An interlayer exciton

The carriers' planes are d = 1 apart, so v = 1/√(r² + 1). In excitonic units the relative motion in the continuum plane has H = −½∇² + V, with V = −v. Enclose E, the lowest level with angular momentum m = 0.

Bounds are rounded outwards (lower ones down, upper ones up), and coefficients so as to lower each tangent and raise the parabola. Gaps and percentages come from the printed numbers.

Near 0, v ≈ 1 − 0.5r², and far out v ≈ 1/r − 0.5/r³. Since V ≥ −1/r, the Coulomb level with no nodes, n = 1/2, gives E ≥ −1²/(2·0.5²) = −2. V is convex in 1/r, so it lies above its tangent at r = 0.86, −0.436 − 0.2773/r. Hence E ≥ −0.436 − 0.2773²/(2·0.5²) ≥ −0.59. V is concave in r², so it lies below the parabola −0.72 + 0.07444r² that touches at r = 1.6. Its frequency is ω = √0.14888, so E ≤ −0.72 + ω ≤ −0.334.

The positive function ψ = (r + 0.99)^(0.9504) exp(−0.96r) has
  Hψ/ψ = V − 0.4608 + 1.392384/(r + 0.99) + 0.02356992/(r + 0.99)².
Interval arithmetic shows that this exceeds −0.464 everywhere, so by Barta's theorem E does too.
Some values, each from the unrounded v:
r | r·v | V | tangent | parabola | Hψ/ψ
0.05 | 0.0499 | −0.999 | −5.98 | −0.720 | −0.0989
0.2 | 0.196 | −0.981 | −1.82 | −0.717 | −0.255
0.4 | 0.371 | −0.928 | −1.13 | −0.708 | −0.375
0.8 | 0.625 | −0.781 | −0.783 | −0.672 | −0.456
1 | 0.707 | −0.707 | −0.713 | −0.646 | −0.462
2 | 0.894 | −0.447 | −0.575 | −0.422 | −0.440
4 | 0.970 | −0.243 | −0.505 | 0.471 | −0.423
8 | 0.992 | −0.124 | −0.471 | 4.04 | −0.430

Temple's E ≥ ⟨H⟩ − variance/(ρ − ⟨H⟩) needs a floor ρ under all but one level of m = 0. The tangent at r = 2.7, with n = 3/2, gives −0.0419 − 0.8247²/(2·1.5²) ≥ −0.1931. That is used as ρ. The trial φ = (1 + 0.91r)exp(−0.91r) has Hφ = (0.8281 − 0.3767855r)exp(−0.91r) + Vφ, so ⟨H⟩ ≈ 0.13802 − 0.57064 = −0.43262, the first term being kinetic, with variance 0.001170. Subtracting 0.001170/0.2395 gives E ≥ −0.4376.

Lehmann's and Ritz's bounds from (1 + αr)exp(−αr), with a geometric sequence of α chosen afresh in each row. The moments (uncertified) are Ritz's, and the variance is that of the mixture with the highest Temple bound. Gaps are relative to the binding at the best upper bound.
functions | first α | ratio | ⟨r⟩ | ⟨v⟩ | variance | lower | upper | gap/binding | seconds, given the α
1 | 0.91 | – | 1.71 | 0.571 | 0.0012 | −0.4376 | −0.4326 | 0.012 | 0.02
2 | 1 | 2 | 1.60 | 0.588 | 6.4e-5 | −0.43406 | −0.43380 | 6.0e-4 | 0.02
3 | 1 | 1.5 | 1.60 | 0.589 | 9.9e-6 | −0.433847 | −0.433816 | 7.1e-5 | 0.2
5 | 1 | 1.3 | 1.60 | 0.589 | 7.3e-7 | −0.4338298 | −0.4338267 | 7.1e-6 | 0.04
8 | 0.9 | 1.2 | 1.60 | 0.589 | 5.5e-9 | −0.433827035 | −0.433827014 | 4.8e-8 | 0.06

So −0.433827035 ≤ E ≤ −0.433827014. Half of the variance comes from r < 0.86 with one function, and from r < 2.6 with 8. Relative to the binding energy, the earlier lower bounds fall short of the best upper one by 361% (Coulomb), 36% (tangent) and 7.0% (Barta).

Some low levels:
m, level | tangent | parabola | lower | upper
0, 1 | −0.59 | −0.334 | −0.43383 | −0.43382
1, 1 | −0.1931 | −0.1182 | −0.17409 | −0.17408
0, 2 | −0.1931 | −0.0548 | −0.12118 | −0.12117
2, 1 | −0.0782 | −0.0548 | −0.07660 | −0.07659
1, 2 | −0.0782 | −0.031 | −0.06947 | −0.06946
0, 3 | −0.0782 | −0.01996 | −0.05480 | −0.05479
So 2p lies at least 0.0529 below 2s, with which 1/r makes it degenerate. The first two s levels' upper bounds give binding energies in the ratio 3.6, against 9 for 1/r.